Zero-point energy of ²⁰²Hg³⁵Cl from local energies

The ²Σ⁺ state of ²⁰²Hg³⁵Cl, not rotating and with electron spin ignored, is modelled in cm⁻¹ on the whole line by

H = −1.832 d²/dx² + V, V = 7810y² + 100y³ + 200y⁴, y = 1 − e⁻ˣ < 1.

Here x = 1.8(r − 2.455) for a bond length r in Å, and the reduced mass 29.808 u gives the kinetic coefficient K = 1.832. V was fitted to B3LYP/def2-TZVPP energies from 2.22 to 2.87 Å (rms error 6 cm⁻¹ about its unrounded minimum) and made to keep a single well outside that range; the rounded numbers define H.

Enclose the lowest eigenvalue E₀, and test the spectroscopic formulas for ²⁰²Hg³⁵Cl against it. All claims are about this model, not about experiment.

Bounds, including any figure marked "at least", are rounded outwards (lower ones down, upper ones up). Slacks and percentages come from the printed numbers.

Expanding, V = 7810(x² − 0.9872x³ + 0.5897x⁴ + …). Perturbation theory then gives levels Y₀₀ + ωₑ(v + ½) − ωₑxₑ(v + ½)², with ωₑ = 2√(1.832·7810) = 239.231436, ωₑxₑ = 1.727006 and Dunham's constant Y₀₀ = 0.014595.

A Morse curve D(y − η)² has levels (2v + 1)√(KD)(1 − η) − K(v + ½)². With D = 7801 and η = −6×10⁻⁵, V minus that curve is about −2.808×10⁻⁵ − 0.9361y + 9y² + 100y³ + 200y⁴, which is at least −0.018 (lowest at y = 0.033). So

E₀ ≥ √(1.832·7801)·1.00006 − 1.832/4 − 0.018 ≥ 119.07.

For A = d/dx + W(y), H = K A†A + U with U = V − KW² + K(1 − y)dW/dy, so E₀ ≥ min U. A linear W repeats the Morse comparison. A term wy² in W would cancel the 100y³ at w ≈ 0.418, and keeps U bounded below for |w| < √(200/1.832) = 10.4. Take

W = −0.4936 + 65.302y + 0.418y²,
U ≈ 119.1869 + 0.0002462y − 3.067y² − 0.01341y³ + 199.7y⁴.

U has minima 119.1751 at y = −0.088 and 119.1751 at y = 0.088, so E₀ ≥ 119.175. That removes 82% of the Morse bound's slack. It is still 0.023 under the best upper bound below, 119.1983717. In an uncertified grid solution the discarded K⟨A†A⟩ accounts for 1.3×10⁻⁵ cm⁻¹, and the rest is the mean of U above the bound.

From above, take φ = exp(−64.81x − 65.3e⁻ˣ). Integrating by parts, 130.6⟨yⁿ⁺¹⟩ = (0.98 − n)⟨yⁿ⟩ + n⟨yⁿ⁻¹⟩, so ⟨y⟩ = 0.007504, ⟨y²⟩ = 0.00765581871, ⟨y³⟩ = 5.5120×10⁻⁵ and ⟨y⁴⟩ = 0.000175009. The kinetic energy is 1.832·64.81/2, and

E₀ ≤ ⟨H⟩ ≈ 59.3659600 + 59.7919441 + 0.0055120 + 0.0350017, at most 119.198418.

The local energy Hφ/φ ≈ 119.19 − 2.393y − 1.813y² + 100y³ + 200y⁴ has variance σ² = 0.027440. Also V ≥ 7800y² − 0.2, which puts E₁ above 354.2. Temple's inequality, E₀ ≥ ⟨H⟩ − σ²/(E₁ − ⟨H⟩), then lowers ⟨H⟩ by 0.027440/(354.2 − 119.198418) ≈ 0.0001168, to E₀ ≥ 119.198301.

Now multiply φ by a polynomial F(y). Any positive ψ gives Barta's bound E₀ ≥ min Hψ/ψ, which is the factorization with W = −ψ′/ψ; a linear program chooses F for it. Temple's bound uses the F of lowest energy (Ritz's). Each slack is the distance below 119.1983717, relative to the anharmonic shift |E₀ − ωₑ/2| = 0.417.

degree ≤ | Barta | slack | Temple | slack | Ritz (upper) | time
0 | 118.50 | 167% | 119.198301 | 0.017% | 119.198418 | 200 ms
2 | 119.09 | 26% | 119.198298 | 0.018% | 119.198411 | 300 ms
4 | 119.163 | 8.5% | 119.1983707 | 0.00024% | 119.1983719 | 400 ms
6 | 119.19763 | 0.18% | 119.1983716 | 2.4×10⁻⁵% | 119.1983717 | 700 ms
8 | 119.198358 | 0.0033% | 119.1983716 | 2.4×10⁻⁵% | 119.1983717 | 1.3 s

Barta's certificate for degree ≤ 6 is F = 1 + 0.0038y − 0.002122y² − 0.13666y³ − 0.3136y⁴ − 0.237y⁵. Its local energy dips to 119.197635 at y = −0.171, 119.197636 at y = −0.010 and 119.197643 at y = 0.136, while φ has an rms width of 0.087 in y. Sturm's theorem shows that neither F nor (H − 119.19763)(Fφ)/φ has a root with y ≤ 1.

Barta's bound passes Temple's for φ alone at degree 8. For ²⁰²Hg³⁵Cl the best enclosure is 119.1983716 ≤ E₀ ≤ 119.1983717 cm⁻¹. Hence ωₑ/2 = 119.616 is too high by at least 0.41, ωₑ/2 − ωₑxₑ/4 = 119.1840 is too low by at least 0.014 and ωₑ/2 − ωₑxₑ/4 + Y₀₀ = 119.198562 is too high by at least 0.00018.

Gaps and ratios use the printed bounds unless stated. Intermediate decimals and uncertified values are each rounded from full precision, but the tested formulas use the printed constants. The final lower bound is the table's at degree 6, and the worked certificates are lower rungs.